Ring puckering of 2,3-dihydroselenophene

Let x measure the puckering of the five-membered ring in 2,3-dihydroselenophene (SMILES C1=C[Se]CC1), as mass-weighted distance from planarity along a relaxed path, in units of 2.2 √u Å. In cm⁻¹, on the whole line,

H = −3.48 d²/dx² + V, V = −1338x² + 763.3x⁴.

V was fitted to MP2/def2-TZVP energies for |x| ≤ 1.2 (rms error 6 cm⁻¹); the rounded numbers define H. Bound the lowest even and odd levels, E₀ and E₁, and their difference δ. All claims are about this model, not about experiment.

Bounds, including derived ones and any figure marked "at most", are rounded outwards (lower ones down, upper ones up). Widths, ratios and the percentage come from the printed numbers.

V has minima of −586.35 at x = ±0.936, with harmonic quantum 193.0. A tangent to V as a function of x² is an oscillator that lies under it:

V ≈ −587.34 + 1.13352x² + 763.3(x² − 0.8772)².

Dropping the last term gives E₀ ≥ −585.4, from −587.34 + √(3.48·1.13352). That falls short of the best upper bound below by 99% of the zero-point energy, 94.41. The tangent at x² = 0.883 gives E₁ ≥ −577.5, from −595.14 + 3√(3.48·9.9878).

Bazley and Fox keep part of what was dropped: R² ≥ RPR for any projector P. For that take

V = −2205.937 + 1257.22x² + 763.3(x² − 1.7)².

Its oscillator has states |n⟩ at −2205.937 + 66.1447(2n + 1), and R = x² − 1.7 has ⟨n|R|n⟩ = 0.02631(2n + 1) − 1.7 and ⟨n + 2|R|n⟩ = 0.02631√((n + 1)(n + 2)). The rest of V is 763.3R². With P on the first N states of a given parity, only finitely many levels move. For N = 1, R|0⟩ = −1.674|0⟩ + 0.0372|2⟩, so the even block is

[−1.6, −47.5; −47.5, −1874.2],

with lowest eigenvalue at least −1876; the first unmoved even level is −1611. The smaller of the two bounds E₀, and is still below the tangent bound. Upper ends in the table are Ritz values in the same N + 1 states.

N | E₀ | E₁ | δ | width/final δ | time
1 | [−1876, −87] | [−1744, −141] | [−1657, 1735] | 1.8×10⁷ | 10 ms
3 | [−1350, −317] | [−1219, −364] | [−902, 986] | 1.0×10⁷ | 10 ms
6 | [−591, −483] | [−508, −489] | [−25, 102] | 690000 | 20 ms
9 | [−492.12, −491.91] | [−491.971, −491.930] | [−0.07, 0.19] | 1400 | 20 ms
12 | [−491.93734, −491.93710] | [−491.936977, −491.936946] | [0.00012, 0.00040] | 1.5 | 20 ms
15 | [−491.93713541, −491.93713459] | [−491.93695053, −491.93694987] | [0.0001840, 0.0001856] | 0.0087 | 30 ms
18 | [−491.937134700, −491.937134695] | [−491.936949960, −491.936949958] | [0.0001847350, 0.0001847420] | 3.8×10⁻⁵ | 30 ms

The two brackets separate at N = 12. At N = 6 the lower bound on E₀ is off by at most 100 and the upper one by at most 9.0. The last row also gives E₂ in [−312.42782, −312.42781] and E₃ in [−312.40090, −312.40089]. Since E₀ < V(0) = 0, the ground state of 2,3-dihydroselenophene dips at planarity; the higher eigenvalues of the last row's matrices show that exactly 8 levels lie below the barrier. The splitting is 5.5382 to 5.5385 MHz. E₃ − E₂ is 150 times δ. The semiclassical estimate 193.0·exp(−12.696)/√(eπ) = 0.000202, with the barrier integral at the harmonic level, is 1.09 times δ.

With the same V and other masses, and R chosen afresh for each:

change | kinetic coefficient | N | E₀ | δ | lower end/0.0001847350
D for H throughout | 2.35 | 24 | [−508.446, −508.445] | [5.0470×10⁻⁶, 5.0471×10⁻⁶] | 0.0273
T for H throughout | 1.8 | 25 | [−518.011, −518.010] | [2.8572×10⁻⁷, 2.8573×10⁻⁷] | 0.00155

Gaps and ratios use the printed bounds unless stated. Intermediate decimals and uncertified values are each rounded from full precision. The final bounds are the row N = 18, and the worked block is the row N = 1.